Is there a gap in a chain that penalizes one entangled pair state?

Each site of an infinite chain has the states |0⟩, |1⟩, |2⟩, |3⟩, and H = Σhᵢ, where hᵢ acts on 2 consecutive sites as P₁ + P₂, with orthogonal projectors on
P₁: 3|01⟩ − 2|12⟩ + 3|20⟩ + 2|33⟩
P₂: the span of |21⟩, |23⟩
Bound Δ, the infimum of the positive spectrum over all finite defects and domain walls between zero-energy states.

Lower bounds on the levels εₘ are rounded down.

Up to period 3, the repeating patterns on which no term acts are 0, 1, 2, 03, 13, 003, 031 and 113.

On 3 sites, h₁+h₂ splits the strings on which it acts into connected classes:
001 012 020 033 122 202 332 (and 1 more with this spectrum): [[9,−6,9,6,0,0,0], [−6,13,−6,−4,−6,9,6], [9,−6,9,6,0,0,0], [6,−4,6,4,0,0,0], [0,−6,0,0,4,−6,−4], [0,9,0,0,−6,9,6], [0,6,0,0,−4,6,4]]/26, eigenvalues 0 (×5), 10/13, 16/13
011 121 201 212 220 233 331: [[9,−6,9,0,0,0,6], [−6,30,−6,0,0,0,−4], [9,−6,18,−6,9,6,6], [0,0,−6,30,−6,−4,0], [0,0,9,−6,9,6,0], [0,0,6,−4,6,30,0], [6,−4,6,0,0,0,4]]/26, characteristic polynomial x²(x − 1)(676x⁴ − 2704x³ + 3663x² − 1918x + 315), eigenvalues 0 (×2), 0.305, 0.687, 1, 1.31, …
013 123 203 301 312 320 333: [[9,−6,9,0,0,0,6], [−6,30,−6,0,0,0,−4], [9,−6,9,0,0,0,6], [0,0,0,9,−6,9,6], [0,0,0,−6,4,−6,−4], [0,0,0,9,−6,9,6], [6,−4,6,6,−4,6,8]]/26, characteristic polynomial x⁴(x − 1)(169x² − 338x + 139), eigenvalues 0 (×4), (13 − √30)/13, 1, (13 + √30)/13
021 (and 11 more with this spectrum): 1

Lower bounds. Let εₘ be the least nonzero level of m consecutive terms with open ends. Terms more than 1 apart commute, so their products are ≥ 0, and ‖h‖ ≤ 1. Squaring the block and adding its translates, as Knabe did, then gives Δ ≥ (mεₘ − 1)/(m − 1), which no length below makes positive. A semidefinite program also looks for a γ for which H² − γH splits into positive m-term pieces and positive distant products, so Δ ≥ γ.
m | largest matrix | εₘ ≥ | in the class of | unknowns in the program | γ | seconds
2 | 7 | 0.3046 | 011 | 3 | fails (≈ −0.31) | 0.02
3 | 28 | 0.1817 | 0111 | 39 | none | 0.04
4 | 58 | 0.1178 | 01111 | 446 | none | 0.2
5 | 232 | 0.0819 | 011111 | – | not run | 0.2

Upper bounds. H maps a finite defect in such patterns only to other shapes and positions of it, and any positive level among these is at least Δ (z is the Bloch phase per step, tried at ±1). A search of hundreds of defects for low levels gave these examples:
- …000 1 222…, …000 20 222… and …000 33 222… form a closed class, which travels in steps of 1. On it 26H = [[13−6z−6z⁻¹,9−6z⁻¹,6−4z⁻¹], [9−6z,9,6], [6−4z,6,4]]. At z = 1 there are 2 zero modes, and the next level is 7/13.
- …222 0 111…, …222 12 111… and …222 33 111… form a closed class, which travels in steps of 1. On it 26H = [[18+9z+9z⁻¹,−6−6z⁻¹,6+6z⁻¹], [−6−6z,56,−4], [6+6z,−4,30]]. Its rank is 2 at z = −1, with null vector (1, 0, 0), but 3 at z = 1. So a band rises continuously from zero, as about 0.28 times the squared change in wave number.

Hence Δ = 0, and no block of any length could give a positive bound.